Is Seidl's plan optimal for two particles with a Gaussian repulsion?

On a continuous line, the unit cells from x = 0 to 6 have constant densities ρ = A 0.3, B 0.6, C 0.7, D 0.2, E 0.1, F 0.1. Pairs at distance d repel with w = exp(−d²/20.25). V is the least mean repulsion of any plan, a joint distribution of the 2 positions with density ρ.

Bounds on V are rounded outwards (lower ones down, upper ones up), and percentages come from the printed numbers. Numbers after “at least” are rounded down, and those after “within” up, as is the constant κ.

With ∫xρ = 4.5 and ∫x²ρ ≈ 13.47, the mean d² of a pair is at most 2(13.47 − 20.25/2) = 6.69, which would need a fixed centre of mass. As w is falling and convex in d², V ≥ 0.718.

The running totals of ρ are 0.3, 0.9, 1.6, 1.8, 1.9, 2. Seidl's plan puts particles where they reach t and t + 1, for t uniform in (0, 1), moving linearly through
t | positions | repulsion, at the unrounded positions
0 | 0, 2.14 | 0.797
0.3 | 1, 2.57 | 0.885
0.6 | 1.5, 3 | 0.895
0.8 | 1.83, 4 | 0.793
0.9 | 2, 5 | 0.641
1 | 2.14, 6 | 0.480
Integrating over t gives V ≤ 0.816857. The plan would be optimal if w were convex in d, but w is concave below d ≈ 3.18. The tangent at d = 5.05 stays under w down to 0, and using it on that stretch makes w convex and gives V ≥ 0.717622. The two differ because neighbours come within 1.50.

A plan on cell centres becomes a continuous one, with the same distances, when all particles slide together across their cells. This one gives V ≤ 0.795:
probability | cells | d | repulsion, rounded
0.2 | AD | 3 | 0.641
0.1 | AE | 4 | 0.454
0.5 | BC | 1 | 0.952
0.1 | BF | 4 | 0.454
0.1 | CC | 0 | 1.000

For a lower bound, take any plan and round each coordinate up or down at random, independently and without bias, to a mesh of spacing h. That adds a variance of h²/6 on average, so if w″ ≤ κ the repulsion rises by at most κh²/6 for each pair. Here w″ peaks at d² = 30.375, and κ = 0.0441 suffices. Whatever the plan, each cell's weight goes equally to its ends, giving node occupations m. So for any potential u on the nodes, the rounded plan costs at least the mesh bound, Σmu + min(repulsion − Σu), minimized over all their configurations. For h = 1, with an optimal u rounded:
x = 0, 1, 2, 3, 4, 5, 6: m = 0.15, 0.45, 0.65, 0.45, 0.15, 0.1, 0.05; u = 0.267, 0.447, 0.578, 0.53, 0.342, 0.163, 0
Rounded down, Σmu is 0.923 and the minimum is −0.1563, with particles at 1 and 3.

Finer meshes, with upper bounds from sliding plans across cells of side h (the best of which stands for V in gap/V), give
h | nodes | mesh bound | κh²/6, rounded up | V ≥ | V ≤ | gap/V | time
1 | 7 | 0.766 | 0.008 | 0.758 | 0.795 | 4.7% | 0.01 s
1/2 | 13 | 0.7773 | 0.0019 | 0.7754 | 0.7844 | 1.2% | 0.01 s
1/4 | 25 | 0.77931 | 0.00046 | 0.77885 | 0.78102 | 0.28% | 0.01 s
1/8 | 49 | 0.78001 | 0.00012 | 0.77989 | 0.78045 | 0.072% | 0.02 s
1/16 | 97 | 0.780168 | 0.000029 | 0.780139 | 0.780277 | 0.018% | 0.03 s
1/32 | 193 | 0.780205 | 0.000008 | 0.780197 | 0.780233 | 0.0046% | 0.08 s

In the finest mesh plan, particles can coincide, and the centre of mass has variance 0.15, against 0.60 in Seidl's. A particle's mean distance to its nearest neighbour, by its cell, is (uncertified)
cell | A | B | C | D | E | F
Seidl's plan | 1.86 | 1.81 | 1.94 | 1.83 | 2.58 | 3.43
mesh plan | 3.55 | 1.51 | 0.80 | 3.06 | 3.83 | 4.46

The best of these bounds are 0.780197 ≤ V ≤ 0.780233, so Seidl's plan is too high by at least 4.6%. Changing the range in w = exp(−d²/s), and taking the better of the mesh h = 1/16 and the bounds from Seidl's plan:
s | V ≥ | V ≤ | Seidl's plan | which is
2.25 | 0.22416 | 0.22441 | 0.22441 | within 0.12%, but not proved optimal
6.25 | 0.5293 | 0.5297 | 0.5458 | too high by at least 3.0%
49 | 0.8895 | 0.8896 | 0.9179 | too high by at least 3.1%
182.25 | 0.9662 | 0.9663 | 0.9769 | too high by at least 1.0%